A particle in a floor plan of six rectangles

A · ·
B C ·
D E F

The columns are 2, 3 and 2 wide, and the rows, from the top, 2, 2 and 3 high. Bound the lowest eigenvalue λ of the continuum −∇² in the lettered region, with ψ = 0 on its walls. How is the kinetic energy shared between the directions?

Bounds, including the ranges in percent, are rounded outwards (lower ones down, upper ones up). Gaps and those ranges come from the printed bounds.

Enlarging the region lowers λ, so the enclosing 7×7 box gives λ ≥ π²(1/49 + 1/49) ≥ 0.4028. Rounding it into a disc of the same area 35 also lowers it (Faber–Krahn), so λ ≥ 2.4048²π/35 ≥ 0.5190. Along a wall-to-wall chord of length ℓ, the kinetic energy is at least π²/ℓ² per unit probability. Summed over the axis-parallel chords through a point, 1/ℓ² is 1/49 + 1/49 = 2/49 in D; 1/49 + 1/25 = 74/1225 in B and E; 1/25 + 1/25 = 2/25 in C; 1/49 + 1/9 = 58/441 in F; 1/49 + 1/4 = 53/196 in A. So λ ≥ 2π²/49 ≥ 0.4028.

The inscribed 5×5 rectangle BCDE gives λ ≤ 2π²/25 ≤ 0.7896. A better trial state mixes the normalized ground states of two rectangles, each extended by zero: u₁ on BCDE (5×5, level 0.7896) and u₂ on DEF (7×3, level 1.299). Where they overlap, (∫uᵢuⱼ, ∫∇uᵢ·∇uⱼ) is (0.629, 0.376) for u₁u₂. These are rounded to the safe side, and ψ = 5u₁ + u₂ has ∫ψ² ≥ 32.29 and ∫|∇ψ|² ≤ 24.799, so λ ≤ 0.7681.

Hersch's method gives each shared edge its own number p, and adds p∫ψ² over that edge to the energy on one side and −p∫ψ² on the other, which changes nothing in total. Each rectangle then separates into intervals with these Robin coefficients at their ends (∞ at walls), and λ is at least the lowest rectangle's level. The table gives each interval's two coefficients and its ground state, with rounded constants and coordinates measured within the rectangle, and adds up the exact levels, each rounded down.

rectangle | x ends: ground state | y ends: ground state | level ≥
A | (∞, ∞): sin(πx/2) | (−1.35, ∞): sinh(1.34(2−y)) | 2.467 − 1.789 = 0.678
B | (∞, −0.17): sin(0.659x) | (−0.12, 1.35): sin(0.491(2−y) + 0.35) | 0.434 + 0.241 = 0.675
C | (0.17, ∞): sin(0.614(3−x)) | (−0.28, ∞): sin(0.550(2−y)) | 0.376 + 0.302 = 0.678
D | (∞, −0.26): sin(0.572x) | (∞, 0.12): sin(0.590y) | 0.327 + 0.348 = 0.675
E | (0.26, 0.75): sin(0.492(3−x) + 0.58) | (∞, 0.28): sin(0.658y) | 0.242 + 0.432 = 0.674
F | (−0.75, ∞): sinh(0.644(2−x)) | (∞, ∞): sin(πy/3) | −0.415 + 1.096 = 0.681

Hence λ ≥ 0.674, set by E. Subdividing tightens this. Each row below uses the optimal p on its grid for the lower bound, and Rayleigh–Ritz with piecewise biquadratic functions for the upper one. Graded parts grow as 1:3:5:… from both ends.

parts per side | numbers p | functions | lower | upper | gap/upper | time
1 | 6 | 13 | 0.676 | 0.723 | 6.5% | 6 ms
2 equal | 36 | 73 | 0.689 | 0.714 | 3.5% | 10 ms
4 equal | 168 | 337 | 0.699 | 0.712 | 1.8% | 20 ms
8 equal | 720 | 1441 | 0.7052 | 0.7103 | 0.72% | 70 ms
8 graded | 720 | 1441 | 0.7073 | 0.7099 | 0.37% | 60 ms
16 graded | 2976 | 5953 | 0.70903 | 0.70974 | 0.10% | 0.4 s

The certificate's 0.674 closes 81% of the gap between Faber–Krahn's 0.5190 and the upper bound 0.70974.

Let T be the ground state's kinetic energy along the x axis. Multiplying that term by t is the same as dividing lengths along the axis by √t, and the new level is at most 0.70974 + (t − 1)T.

t | lower | upper | hence
0.25 | 0.44911 | 0.44977 | T ≤ 0.348
0.64 | 0.59458 | 0.59546 | T ≤ 0.320
0.81 | 0.6496 | 0.6507 | T ≤ 0.317
1.21 | 0.7713 | 0.7728 | T ≥ 0.293
1.44 | 0.8379 | 0.8395 | T ≥ 0.291
4 | 1.4980 | 1.5010 | T ≥ 0.262

With 0.70903 ≤ λ ≤ 0.70974, T is 41% to 45% of λ along x (the best trial state has 43.0%).